The transverse-field Ising model on a pentagonal antiprism, at Γ = 1

With Pauli matrices on 10 sites, H = C − Γ Σ Xᵢ and C = Σ J ZᵢZⱼ over 20 bonds:
J = 2 on 2–8, 5–10
J = 1 on 1–2, 1–5, 1–6, 1–7, 3–4, 3–9, 4–9, 6–7, 8–9, 9–10
J = −1 on 2–3, 2–7, 3–8, 4–5, 4–10, 5–6, 6–10, 7–8
Bound the lowest energy E₀.

Bounds are rounded outwards (lower ones down, upper ones up), and the values g(b) are rounded down before they are summed. Errors come from the printed bounds.

C is least, −10, in 20 configurations, such as {2,5,6,7,9} down, which frustrates 2–3, 3–4, 4–5, 6–7, 6–10, 7–8. So −10 − 10×1 = −20 ≤ E₀ ≤ −10. Give each site half of its bonds' energy, of size at most ½Σ|J|. Xᵢ anticommutes with that, so E₀ ≥ −6×√(1² + 2²) − 4×√(1² + 2.5²) ≥ −24.187. That ignores frustration. Sharing out only 0.25C, and bounding the rest by C's minimum, E₀ ≥ −0.75×10 − 6×√(1² + 0.5²) − 4×√(1² + 0.625²) ≥ −18.926.

No off-diagonal element is positive, so E₀ ≥ min Hψ/ψ over configurations, for any ψ > 0 (Barta). Take ψ = r^(C/2) with r = 0.723. If flipping site i raises C by 2bᵢ, then Hψ/ψ = Σ g(bᵢ) with g(b) = −b/2 − 0.723ᵇ, which is at least −2.698 at b = 5, −2.274 at 4, −1.878 at 3, −1.523 at 2, −1.223 at 1, −1 at 0, −0.884 at −1, −0.914 at −2, −1.146 at −3, −1.66 at −4, −2.562 at −5. The worst configuration at each value of C:
C | configurations | down spins of the worst | Hψ/ψ
−10 | 20 | {2,5,6,7,9} | 2g(4) + 4g(3) + 4g(0) ≥ −16.06
−8 | 48 | {1,3,7,8} | g(5) + g(4) + 3g(2) + 2g(1) + 2g(0) + g(−1) ≥ −14.871
−6 | 136 | {2,5,9} | 2g(5) + g(4) + 2g(1) + 3g(0) + 2g(−2) ≥ −14.944
−4 | 112 | {1,3,4,7,8} | g(5) + g(4) + 2g(2) + g(1) + 2g(0) + g(−1) + g(−2) + g(−3) ≥ −14.185
−2 | 128 | {1,4,6,9} | 2g(4) + 2g(2) + 2g(1) + 2g(−2) + 2g(−3) ≥ −14.16
0 | 176 | {1,3,4,6,8} | 2g(3) + 3g(2) + g(0) + 2g(−2) + g(−3) + g(−5) ≥ −14.861
2 | 96 | {2,3,4,6,7,8} | 4g(2) + 2g(1) + 2g(−2) + 2g(−5) ≥ −15.49
4 | 144 | {2,3,4,6,7} | g(5) + g(2) + 3g(0) + g(−1) + 2g(−2) + 2g(−5) ≥ −15.057
6 | 68 | {4,6} | 2g(2) + 2g(0) + 2g(−1) + 2g(−2) + 2g(−5) ≥ −13.766
8 | 32 | {1,2,3,4,6,7} | g(3) + 2g(0) + g(−1) + 3g(−2) + g(−3) + g(−4) + g(−5) ≥ −12.872
10 | 56 | {3,4,6} | g(2) + 2g(0) + 3g(−2) + 2g(−3) + 2g(−5) ≥ −13.681
14 | 8 | {3,4,6,7} | 2g(0) + 4g(−2) + 4g(−5) ≥ −15.904
So Barta's bound is E₀ ≥ −16.06.

The eigenvector certifies −14.60650 ≤ E₀ ≤ −14.60649. It has mean X ≈ 0.67, and weight ≈ 0.55 on the 20 minima of C. Optimized Barta and Rayleigh bounds, with sizes counted after symmetry, and errors from that upper end relative to the 4.60649 that it gains below −10:
  log ψ ∝ C (1 parameter): −16.050 (31%) and −14.285 (7.0%)
  a weight per bond (6 parameters): −15.395 (17%) and −14.447 (3.5%)
  + ZᵢZⱼ at distance 2 (12 parameters): −15.029 (9.2%) and −14.578 (0.62%)
  + all ZᵢZⱼ (15 parameters): −14.961 (7.7%) and −14.587 (0.42%)
  + any function of each bᵢ (22 parameters, 0.1 s): −14.736 (2.8%) and −14.596 (0.23%)
Minimizing ⟨H⟩ subject only to ⟨O†O⟩ ≥ 0 needs no enumeration. It gives −15.412 (17%; 48 moments) with O spanned by 1 and single Paulis, −15.352 (16%; 125 moments) with bond ZZ too and −14.653 (1.0%; 929 moments, 0.9 s) with all bond strings.

The two simple lower bounds at other fields, each retuned, with wC shared out among the sites and the rest bounded by C's minimum:
Γ | w | anticommutation ≥ | r | Barta ≥ | E₀ ≤
0.25 | 0.05 | −12.24 | 0.55 | −11.22 | −10.81
3 | 0.7 | −36.76 | 0.8637 | −33.08 | −31.90
10 | 1 | −102.42 | 0.9527 | −101.07 | −100.62